An electron in a layer with a Coulomb-like wall potential and an electric field: hypervirial bounds

In effective atomic units, H = −½ d²/dz² − 0.5/z − 0.01z acts in the 1D continuum region 0 < z < 10, with ψ = 0 on both walls. The electric force is 0.01, towards the right wall. Use moments of the density to locate E, the second level, and its force on the wall at z = R = 10, meaning −∂E/∂R at fixed potential.

Bounds, including intermediate ones, are rounded outwards (lower ones down, upper ones up). Gaps come from the printed numbers.

With z = 10x and e = 200E, u = ψ obeys −u″ + Qu = eu, where Q = −10/x − 20x. Let ∫u² dx = 1 and w = u′(1)². For g(0) = 0, the commutator with g∂ + ∂g gives ⟨Dg⟩ = g(1)w, where Dg = ½g‴ + 2(e − Q)g′ − Q′g. So
  g = x: w = 2e + 10⟨1/x⟩ + 60⟨x⟩
  g = x²: w = 4e⟨x⟩ + 30 + 100⟨x²⟩
  g = x³: w = 6e⟨x²⟩ + 3 + 50⟨x⟩ + 140⟨x³⟩
  g = x⁴: w = 8e⟨x³⟩ + 12⟨x⟩ + 70⟨x²⟩ + 180⟨x⁴⟩
  g = x⁵: w = 10e⟨x⁴⟩ + 30⟨x²⟩ + 90⟨x³⟩ + 220⟨x⁵⟩
  g = x⁶: w = 12e⟨x⁵⟩ + 60⟨x³⟩ + 110⟨x⁴⟩ + 260⟨x⁶⟩
  g = x⁷: w = 14e⟨x⁶⟩ + 105⟨x⁴⟩ + 130⟨x⁵⟩ + 300⟨x⁷⟩
  g = x⁸: w = 16e⟨x⁷⟩ + 168⟨x⁵⟩ + 150⟨x⁶⟩ + 340⟨x⁸⟩
If Dg > 0 inside and g(1) ≤ 0, the two sides have opposite signs, so no level has that e. Dg is linear in e, so checking two energies excludes all between. The windows below are placed knowing the levels, from local-energy bounds.

g = x − 60x² + 473x³ − 1704x⁴ + 3590x⁵ − 4728x⁶ + 3839x⁷ − 1760x⁸ + 349x⁹ has g(1) = 0 and
  x·Dg = e(2x − 240x² + 2838x³ − 13632x⁴ + 35900x⁵ − 56736x⁶ + 53746x⁷ − 28160x⁸ + 6282x⁹) + 10 − 381x + 3262x² − 17580x³ + 105640x⁴ − 423705x⁵ + 993190x⁶ − 1405332x⁷ + 1211030x⁸ − 598400x⁹ + 132620x¹⁰.
At e = −23 that is 10 − 427x + 8782x² − 82854x³ + 419176x⁴ − 1249405x⁵ + 2298118x⁶ − 2641490x⁷ + 1858710x⁸ − 742886x⁹ + 132620x¹⁰, which stays above 0.13 on 0 < x < 1, coming closest near x = 0.28.
At e = −21 that is 10 − 423x + 8302x² − 77178x³ + 391912x⁴ − 1177605x⁵ + 2184646x⁶ − 2533998x⁷ + 1802390x⁸ − 730322x⁹ + 132620x¹⁰, which stays above 1.6 on 0 < x < 1, coming closest near x = 0.24.
This excludes −23 ≤ e ≤ −21.

g = 2x − 47x² + 273x³ − 686x⁴ + 925x⁵ − 722x⁶ + 315x⁷ − 60x⁸ has g(1) = 0 and
  x·Dg = e(4x − 188x² + 1638x³ − 5488x⁴ + 9250x⁵ − 8664x⁶ + 4410x⁷ − 960x⁸) + 20 − 591x + 5538x² − 24970x³ + 78150x⁴ − 169825x⁵ + 234370x⁶ − 196720x⁷ + 94500x⁸ − 20400x⁹.
At e = −16 that is 20 − 655x + 8546x² − 51178x³ + 165958x⁴ − 317825x⁵ + 372994x⁶ − 267280x⁷ + 109860x⁸ − 20400x⁹, which stays above 0.42 on 0 < x < 1, coming closest near x = 0.42.
At e = −14 that is 20 − 647x + 8170x² − 47902x³ + 154982x⁴ − 299325x⁵ + 355666x⁶ − 258460x⁷ + 107940x⁸ − 20400x⁹, which stays above 1.3 on 0 < x < 1, coming closest near x = 0.69.
This excludes −16 ≤ e ≤ −14.

g = −15x² + 163x³ − 683x⁴ + 1423x⁵ − 1572x⁶ + 882x⁷ − 198x⁸ has g(1) = 0 and
  x·Dg = e(−60x² + 978x³ − 5464x⁴ + 14230x⁵ − 18864x⁶ + 12348x⁷ − 3168x⁸) + 39x − 46x² − 6620x³ + 56570x⁴ − 203250x⁵ + 394456x⁶ − 438420x⁷ + 264600x⁸ − 67320x⁹.
At e = 10 that is 39x − 646x² + 3160x³ + 1930x⁴ − 60950x⁵ + 205816x⁶ − 314940x⁷ + 232920x⁸ − 67320x⁹, which stays above 1.1x on 0 < x < 1, coming closest near x = 0.77.
At e = 15 that is 39x − 946x² + 8050x³ − 25390x⁴ + 10200x⁵ + 111496x⁶ − 253200x⁷ + 217080x⁸ − 67320x⁹, which stays above 0.58x on 0 < x < 1, coming closest near x = 0.43.
This excludes 10 ≤ e ≤ 15.

Local-energy bounds show that the second level is the only one between e = −14 and 10, with the next Δ ≈ 46.0 higher. For each degree of g, linear programs extend chains of excluded windows inwards from those two values until the steps become small, each aimed part of the way to the known level and checked exactly. On what is left, any g with g(1) = 1 puts w between the extremes of Dg.
degree | new windows | e ≥ | e ≤ | gap/Δ | w ≥ | w ≤ | seconds
4 | 0 | −14 | 10 | 0.52 | – | – | 0.06
6 | 0 | −14 | 10 | 0.52 | – | – | 0.07
8 | 14 | −7.2 | 0.2 | 0.16 | 50 | 66 | 0.4
10 | 10 | −5.6 | −0.4 | 0.11 | 53 | 65 | 0.4
12 | 24 | −4.6 | −3.0 | 0.035 | 56.0 | 59.3 | 0.9
14 | 16 | −4.4 | −3.3 | 0.024 | 56.5 | 58.8 | 0.8
16 | 2 | −4.33 | −3.34 | 0.022 | 56.6 | 58.7 | 0.4
The best of these give −0.0217 ≤ E ≤ −0.0167, and the force w/(2R³) = w/2000 lies between 0.0283 and 0.0294.

The eigenfunction has e ≈ −3.87, ⟨1/x⟩ ≈ 3.270, ⟨x⟩ ≈ 0.5438 and ⟨x²⟩ ≈ 0.3600 (uncertified), so the first relation reads w ≈ −7.74 + 32.70 + 32.63 ≈ 57.6.